Temple and Schur bounds for Fe₄ as a triangle with a dangling site

All 4 sites are Fe³⁺ (s = 5/2). H = Σ J Sᵢ·Sⱼ over 4 bonds (model values, cm⁻¹):
J = 60 on 3–4
J = 40 on 1–2, 1–3
J = 30 on 2–3
Bound E(S), the lowest energy of total spin S, and find the ground state's spin.

Bounds are rounded outwards (lower ones down, upper ones up), and the squared elements w and the terms of Schur's sum are rounded up. Errors and differences come from the printed numbers.

With S(…) summing spins, H is H₀ = 40 S₁·S₂ + 40 S(1,2,4)·S₃ plus V = −10 S₂·S₃ + 20 S₃·S₄. If S(1,2) and S(1,2,4) have spins a and b, H₀ has Kambe's levels ε = 20 a(a+1) − 20 b(b+1) + 20 S(S+1) − 525. Piece by piece,
  −10 S₂·S₃ ≥ −10×(5/2)×(5/2) = −62.5
  20 S₃·S₄ ≥ −20×(5/2)×(5/2 + 1) = −175
So V ≥ −62.5 − 175 = −237.5.

By Weyl, a sector's nth level is at least its nth ε − 237.5; ρ is this bound for n = 2. Its first Kambe state has ⟨H⟩ = η ≥ E, where each bond of V adds J × projection factors × the dot product of the groups it joins. V's squared elements w to other states follow from 6j symbols, and only nonzero ones are listed. Temple gives E ≥ η − Σw/(ρ − η) if η < ρ. The Schur complement gives E ≥ L if L < ρ and Σ w/(ε − 237.5 − L) ≤ η − L.

S = 1, 15 multiplets: (a, b) = (1, 7/2) at ε = −760, (2, 7/2) at −680, (0, 5/2) at −660, (1, 5/2) at −620, …
  η = −760 − 10×(1/7)×(−45/4) + 20×(5/7)×(−45/4) = −12665/14, between −904.65 and −904.64, and ρ = −917.5.
  To (2, 7/2) at −680: w = 10²×450/49 < 918.4
  To (0, 5/2) at −660: w = 10²×25/9 < 277.8
  To (1, 5/2) at −620: w = (−10 − 2×20)²×25/147 < 425.2
  To (2, 5/2) at −540: w = 10²×80/441 < 18.15
  Temple fails, as η ≥ ρ.
  Schur: L = −946.7 works, as 918.4/29.2 + 277.8/49.2 + 425.2/89.2 + 18.15/169.2 ≤ 31.46 + 5.65 + 4.77 + 0.11 = 41.99 ≤ 42.05.

S = 2, 21 multiplets: (a, b) = (2, 9/2) at ε = −780, (1, 7/2) at −680, (3, 9/2) at −660, (2, 7/2) at −600, …
  η = −780 − 10×(2/9)×(−55/4) + 20×(5/9)×(−55/4) = −8120/9, between −902.23 and −902.22, and ρ = −917.5.
  To (1, 7/2) at −680: w = 10²×40/9 < 444.5
  To (3, 9/2) at −660: w = 10²×1375/336 < 409.3
  To (2, 7/2) at −600: w = (−10 − 2×20)²×125/324 < 964.6
  To (3, 7/2) at −480: w = 10²×5/84 < 5.953
  Temple fails, as η ≥ ρ.
  Schur: L = −940.5 works, as 444.5/23 + 409.3/43 + 964.6/103 + 5.953/223 ≤ 19.33 + 9.52 + 9.37 + 0.03 = 38.25 ≤ 38.27.

S = 0, 6 multiplets: (a, b) = (0, 5/2) at ε = −700, (1, 5/2) at −660, (2, 5/2) at −580, (3, 5/2) at −460, …
  η = −700 + 0 + 20×(−35/4) = −875, and ρ = −897.5.
  To (1, 5/2) at −660: w = 10²×1225/48 < 2553
  Temple fails, as η ≥ ρ.
  Schur: L = −938.1 works, as 2553/40.6 ≤ 62.89 ≤ 63.1. Weyl's −937.5 is better.

S = 3, 24 multiplets: (a, b) = (3, 11/2) at ε = −760, (2, 9/2) at −660, (4, 11/2) at −600, (1, 7/2) at −560, …
  η = −760 − 10×(3/11)×(−65/4) + 20×(5/11)×(−65/4) = −18995/22, between −863.41 and −863.4, and ρ = −897.5.
  To (2, 9/2) at −660: w = 10²×729/154 < 473.4
  To (4, 11/2) at −600: w = 10²×8125/4356 < 186.6
  To (3, 9/2) at −540: w = (−10 − 2×20)²×135/242 < 1395
  To (4, 9/2) at −380: w = 10²×50/2541 < 1.968
  Temple fails, as η ≥ ρ.
  Schur: L = −911.2 works, as 473.4/13.7 + 186.6/73.7 + 1395/133.7 + 1.968/293.7 ≤ 34.56 + 2.54 + 10.44 + 0.01 = 47.55 ≤ 47.79.

Diagonalization certifies −921.3683 ≤ E(1) ≤ −921.3682. Errors from that upper end, relative to η − E ≈ −904.64 + 921.3682 = 16.7282, with Schur and Ritz keeping the lowest Kambe states exactly:
  Weyl: ≥ −997.5 (455%)
  1 state: ≥ −946.7 (151%), ≤ −904.64 (100%)
  2 states: ≥ −928.7 (44%), ≤ −912.0 (56%)
  3 states: ≥ −930.9 (57%), ≤ −914.7 (40%)
  5 states: ≥ −921.95 (3.5%), ≤ −920.85 (3.1%)
  9 states: ≥ −921.3689 (<0.01%), ≤ −921.3675 (<0.01%)
Schur's bound holds at every size, but need not rise with it.
With the true second level, about −831.96, in place of ρ, Temple's formula would give −904.64 − 1639.55/72.68 ≈ −927.2, an error of 35%.

For other spins Weyl gives E(4) ≥ −937.5 from (4, 13/2), E(5) ≥ −837.5 from (5, 15/2), E(6) ≥ −597.5 from (5, 15/2), and no less for the rest. Schur improves that to E(4) ≥ −845.8. That leaves S = 0, 1 and 2 open. With every sector diagonalized, E(1) ≤ −921.3682 and any other spin has E ≥ −916.07, so 1 is lowest, by at least 5.2982 cm⁻¹.